Bose–Bose mixture on the two-sublattice square lattice at filling 1/4 + 1/4

Each site of the infinite two-sublattice square lattice (A and B sites alternate as on a chessboard) holds any number of bosons a and b, with n = n_a + n_b. An A site (1/2 of all) has 4 neighbours, and a B site has 4 neighbours.
H = −Σ_⟨ij⟩ K_ij + Σ u_i, with K_ij = a_i†a_j + ¼b_i†b_j + h.c. and u = 8n_a(n_a − 1) + 8n_b(n_b − 1) + 8n_a n_b, to which B sites add 6n.
Bound e, the lowest energy per site at mean density ⟨n_a⟩ = 1/4 and ⟨n_b⟩ = 1/4.

Bounds and percentage ranges are rounded outwards (lower ends down, upper ends up). Gaps and other percentages come from the printed numbers.

Anderson's bound writes H as a sum of overlapping cluster Hamiltonians h, each at least its lowest level. A chemical potential handles the density: replacing u by v = u + 0.92n_a − 0.92n_b shifts e by 0. Each h conserves N = Σ n, so small N can be diagonalized (levels at or near the minimum are rounded down, to certified floors). For the tail of large N, h is bounded by a sum of one-site floors, since K_ij ≤ κ_i + κ_j with κ = n_a + ¼n_b, and minimizing over the composition gives u ≥ 6n² − 8n before the shift on B. Of the coefficients of n_a and n_b, the lower is used for n.
A bond, from A to B, has h = −K₁₂ + ¼v₁ + ¼v₂. On |0, ab⟩, |b, a⟩, |a, b⟩, |ab, 0⟩ it is [5, −1/4, −1, 0; −1/4, 3/2, 0, −1; −1, 0, 3/2, −1/4; 0, −1, −1/4, 2]. For N = 0…2 the lowest levels, with their (N_a, N_b), are 0, −0.2706 (0, 1), 0.646 (1, 1). For whole n the floor is 1.5n² − 2.77n ≥ 2n − 3.54 on A and 1.5n² − 1.27n ≥ 2n − 1.77 on B, so h ≥ 2N − 5.31, which is at least 0.69 from N = 3 on. So e ≥ 2 × (−0.2706) ≥ −0.542.

For the star of bonds around a B site, let h be u − 0.8n_a − 1.68n_b at the centre, plus the mean of u − 0.8n_a − 1.68n_b − 4K over its 4 neighbours. For N = 0…6 the lowest levels, with their (N_a, N_b), are 0, −0.86 (1, 0), −1.442 (2, 0), −1.744 (3, 0), −1.743 (2, 2), −0.857 (1, 4), 0.421 (2, 4), and none is below 2.047 from there to N = 9. For whole n the floor is 6n² − 6.8n ≥ 4n − 4.8 on the centre and 1.5n² − 3.2n ≥ 4n − 8.4 on each of 4 tips, so h ≥ 4N − 38.4, which is at least 1.6 from N = 10 on. The stars add up to H with u replaced by u − 0.8n_a − 1.68n_b, so e ≥ 0.62 + 1/2 × (−1.744) ≥ −0.252.

Trial states bound e from above. The best Gutzwiller product of one-site states that was found has probabilities P(0), P(1), … ≈ 0.107, 0.873, 0.020, <0.001, … with |⟨a⟩| = 0.35 and |⟨b⟩| = 0.31 on A, and 0.913, 0.086, 0.001, <0.001, … with |⟨a⟩| = 0.28 and |⟨b⟩| = 0.07 on B. From its unrounded amplitudes, on-site energy 0.365 and hopping −0.419 give e ≤ −0.054. Products of clusters of 2 sites, holding 1/4 of the bonds, give −0.076. Those of 3 sites, holding 1/3 of the bonds, give −0.089.

In the table, a cluster's bonds first have equal weights within a class, each with its share of its ends. Then each u, n_a, n_b and bond gets its own weight. The chemical potential is optimized for every entry. Sectors up to the listed N are certified one by one, on symmetric states, which hold the lowest level by Perron–Frobenius. Gaps from the reweighted bounds to −0.089 are relative to T = 0.371, the size of the hopping energy in the cluster product.
clusters | sites | N ≤ | states in the largest sector | e ≥ (equal) | e ≥ (reweighted) | gap | seconds
bonds | 2 | 18 | 100 | −0.541 | −0.541 | 122% | 1
pairs of adjacent bonds | 3, 3 | 5 | 32 | −0.414 | −0.359 | 73% | 0.4
4-rings | 4 | 6 | 118 | −0.348 | −0.348 | 70% | 0.2
stars | 5, 5 | 9 | 581 | −0.286 | −0.252 | 44% | 4
two 4-rings on one bond | 6 | 11 | 58512 | −0.300 | −0.276 | 50% | 110

Once averaged over the lattice's symmetries, a state has the same ⟨n⟩, ⟨u⟩ and ⟨K⟩ throughout each class, and reweighting exploits that. The optimum of the equally weighted stars has these uncertified averages:
part | averages | its best share of the class's u or K
α: 1 A site of degree 4 | ⟨n⟩ = 0.87, ⟨u⟩ = 0.00 | <0.01
β: 4 B sites of degree 1 | ⟨n⟩ = 0.03, ⟨u⟩ = 0.19 | <0.01
4 bonds α–β | ⟨K⟩ = 0.23 | <0.01
γ: 1 B site of degree 4 | ⟨n⟩ = 0.13, ⟨u⟩ = 0.77 | 1.00
δ: 4 A sites of degree 1 | ⟨n⟩ = 0.97, ⟨u⟩ = 0.16 | 1.00
4 bonds γ–δ | ⟨K⟩ = 0.33 | 1.00
After reweighting, and leaving out any cluster whose bonds get almost no weight, ⟨u⟩ = 0.10 on A sites, ⟨u⟩ = 0.63 on B sites and ⟨K⟩ = 0.31 on bonds. Leaving the weights of n, of u or of the bonds unoptimized gives −0.261, −0.255 or −0.255. With all weights free, also making equivalent sites agree on every P(n) up to n = 4 adds nothing visible. Thus −0.252 ≤ e ≤ −0.089, and the Gutzwiller bound is too high by 9.4% to 54% of T.

With the hopping scaled by s, using reweighted stars:
s | e ≥ | Gutzwiller e ≤
1/4 | −0.012 | 0.001
1/2 | −0.049 | 0.001
3/4 | −0.125 | 0.001
5/4 | −0.424 | −0.190
3/2 | −0.623 | −0.369
2 | −1.064 | −0.798
As e is concave in s, the true hopping energy at s = 1 is at least (−1.064 + 0.089)/1 = −0.975 and at most (−0.089 + 0.012)/0.75 < −0.102.